Local energies for Rydberg atoms with blockade on a graph of seven sites and twelve bonds

The bonds ⟨ij⟩ are 1–2, 1–3, 1–4, 2–5, 2–6, 3–6, 3–7, 4–5, 4–6, 4–7, 5–6, 6–7. Each atom is 0 or 1 (excited, at energy δ), and bonded atoms are never both excited. Each allowed flip has amplitude −g. Enclose the lowest eigenvalue E₀ for
  (a) g = 3; δ = −2
  (b) g = 1; δ = −1

Bounds are rounded outwards (lower ones down, upper ones up). Percentages come from the rounded numbers as printed.

(a) No off-diagonal element is positive, so by Perron–Frobenius some ground state is nonnegative and has every symmetry. Up to the site permutation (2 3)(5 7), the amplitudes (with their weights) are ψ₁ on 0000000 (1), ψ₂ on 1000000 (1), ψ₃ on 0100000 (2), ψ₄ on 0001000 (1), ψ₅ on 0000100 (2), ψ₆ on 0000010 (1), ψ₇ on 1000100 (2), ψ₈ on 1000010 (1), ψ₉ on 0110000 (1), ψ₁₀ on 0101000 (2), ψ₁₁ on 0100001 (2), ψ₁₂ on 0000101 (1), ψ₁₃ on 1000101 (1), ψ₁₄ on 0111000 (1). The weight w counts the configurations that share an amplitude. H is symmetric for the squared norm Σ wψ², and ⟨H⟩ = Σ wψ(Hψ)/Σ wψ². On the amplitudes, H acts as
  (Hψ)₁ = −3ψ₂ − 6ψ₃ − 3ψ₄ − 6ψ₅ − 3ψ₆
  (Hψ)₂ = −3ψ₁ − 2ψ₂ − 6ψ₇ − 3ψ₈
  (Hψ)₃ = −3ψ₁ − 2ψ₃ − 3ψ₉ − 3ψ₁₀ − 3ψ₁₁
  (Hψ)₄ = −3ψ₁ − 2ψ₄ − 6ψ₁₀
  (Hψ)₅ = −3ψ₁ − 2ψ₅ − 3ψ₇ − 3ψ₁₁ − 3ψ₁₂
  (Hψ)₆ = −3ψ₁ − 2ψ₆ − 3ψ₈
  (Hψ)₇ = −3ψ₂ − 3ψ₅ − 4ψ₇ − 3ψ₁₃
  (Hψ)₈ = −3ψ₂ − 3ψ₆ − 4ψ₈
  (Hψ)₉ = −6ψ₃ − 4ψ₉ − 3ψ₁₄
  (Hψ)₁₀ = −3ψ₃ − 3ψ₄ − 4ψ₁₀ − 3ψ₁₄
  (Hψ)₁₁ = −3ψ₃ − 3ψ₅ − 4ψ₁₁
  (Hψ)₁₂ = −6ψ₅ − 4ψ₁₂ − 3ψ₁₃
  (Hψ)₁₃ = −6ψ₇ − 3ψ₁₂ − 6ψ₁₃
  (Hψ)₁₄ = −3ψ₉ − 6ψ₁₀ − 6ψ₁₄
The row sums are −21, −14, −14, −11, −14, −8, −13, −10, −13, −13, −10, −13, −15, −15, so E₀ ≥ −21 (Gershgorin).

For any positive ψ, the lowest level is a weighted average of the entry-by-entry ratios Hψ/ψ, as the overlap of ψ with that nonnegative ground state shows. So the least ratio is a lower bound (Barta), while ⟨H⟩ is an upper bound. ψ = (6, 4, 4, 4, 4, 2, 4, 2, 4, 4, 3, 4, 5, 5) gives Hψ = (−78, −56, −59, −50, −59, −28, −55, −26, −55, −55, −36, −55, −66, −66), with ratios −13, −14, −14.75, −12.5, −14.75, −14, −13.75, −13, −13.75, −13.75, −12, −13.75, −13.2, −13.2. The least gives E₀ ≥ −59/4 = −14.75, and ⟨H⟩ = (−468 − 224 − 472 − 200 − 472 − 56 − 440 − 52 − 220 − 440 − 216 − 220 − 330 − 330)/(36 + 16 + 32 + 16 + 32 + 4 + 32 + 4 + 16 + 32 + 18 + 16 + 25 + 25) = −1035/76 ≤ −13.6184.

ψ = (20, 14, 14, 12, 14, 7, 13, 7, 13, 13, 9, 13, 15, 15) gives Hψ = (−267, −187, −193, −162, −193, −95, −181, −91, −181, −175, −120, −181, −207, −207), with ratios of about −13.35, −13.36, −13.79, −13.5, −13.79, −13.57, −13.92, −13, −13.92, −13.46, −13.33, −13.92, −13.8, −13.8. The least gives E₀ ≥ −181/13 ≥ −13.9231, and ⟨H⟩ = (−5340 − 2618 − 5404 − 1944 − 5404 − 665 − 4706 − 637 − 2353 − 4550 − 2160 − 2353 − 3105 − 3105)/(400 + 196 + 392 + 144 + 392 + 49 + 338 + 49 + 169 + 338 + 162 + 169 + 225 + 225) = −5543/406 ≤ −13.6527.

Hence −13.9231 ≤ E₀ ≤ −13.6527, a gap of 3.5% of the trial energy's depth below the best unsymmetrized configuration (at −6). Numerically (uncertified) E₀ ≈ −13.6609, so the lower bound has 97% of the slack.

(b) Now
  (Hψ)₁ = −ψ₂ − 2ψ₃ − ψ₄ − 2ψ₅ − ψ₆
  (Hψ)₂ = −ψ₁ − ψ₂ − 2ψ₇ − ψ₈
  (Hψ)₃ = −ψ₁ − ψ₃ − ψ₉ − ψ₁₀ − ψ₁₁
  (Hψ)₄ = −ψ₁ − ψ₄ − 2ψ₁₀
  (Hψ)₅ = −ψ₁ − ψ₅ − ψ₇ − ψ₁₁ − ψ₁₂
  (Hψ)₆ = −ψ₁ − ψ₆ − ψ₈
  (Hψ)₇ = −ψ₂ − ψ₅ − 2ψ₇ − ψ₁₃
  (Hψ)₈ = −ψ₂ − ψ₆ − 2ψ₈
  (Hψ)₉ = −2ψ₃ − 2ψ₉ − ψ₁₄
  (Hψ)₁₀ = −ψ₃ − ψ₄ − 2ψ₁₀ − ψ₁₄
  (Hψ)₁₁ = −ψ₃ − ψ₅ − 2ψ₁₁
  (Hψ)₁₂ = −2ψ₅ − 2ψ₁₂ − ψ₁₃
  (Hψ)₁₃ = −2ψ₇ − ψ₁₂ − 3ψ₁₃
  (Hψ)₁₄ = −ψ₉ − 2ψ₁₀ − 3ψ₁₄
The row sums are −7, −5, −5, −4, −5, −3, −5, −4, −5, −5, −4, −5, −6, −6, so E₀ ≥ −7.

ψ = (4, 3, 3, 3, 3, 2, 3, 2, 3, 3, 2, 3, 4, 4) gives Hψ = (−20, −15, −15, −13, −15, −8, −16, −9, −16, −16, −10, −16, −21, −21), with ratios of about −5, −5, −5, −4.33, −5, −4, −5.33, −4.5, −5.33, −5.33, −5, −5.33, −5.25, −5.25. The least gives E₀ ≥ −16/3 ≥ −5.3334, and ⟨H⟩ = (−80 − 45 − 90 − 39 − 90 − 16 − 96 − 18 − 48 − 96 − 40 − 48 − 84 − 84)/(16 + 9 + 18 + 9 + 18 + 4 + 18 + 4 + 9 + 18 + 8 + 9 + 16 + 16) = −437/86 ≤ −5.0813.

ψ = (11, 9, 9, 8, 9, 4, 10, 5, 10, 10, 6, 10, 14, 14) gives Hψ = (−57, −45, −46, −39, −46, −20, −52, −23, −52, −51, −30, −52, −72, −72), with ratios of about −5.18, −5, −5.11, −4.875, −5.11, −5, −5.2, −4.6, −5.2, −5.1, −5, −5.2, −5.14, −5.14. The least gives E₀ ≥ −26/5 = −5.2, and ⟨H⟩ = (−627 − 405 − 828 − 312 − 828 − 80 − 1040 − 115 − 520 − 1020 − 360 − 520 − 1008 − 1008)/(121 + 81 + 162 + 64 + 162 + 16 + 200 + 25 + 100 + 200 + 72 + 100 + 196 + 196) = −8671/1695 ≤ −5.1156.

Hence −5.2 ≤ E₀ ≤ −5.1156, a gap of 4.0% of the trial energy's depth below the best unsymmetrized configuration (at −3). Numerically E₀ ≈ −5.1196, so the lower bound has 95% of the slack.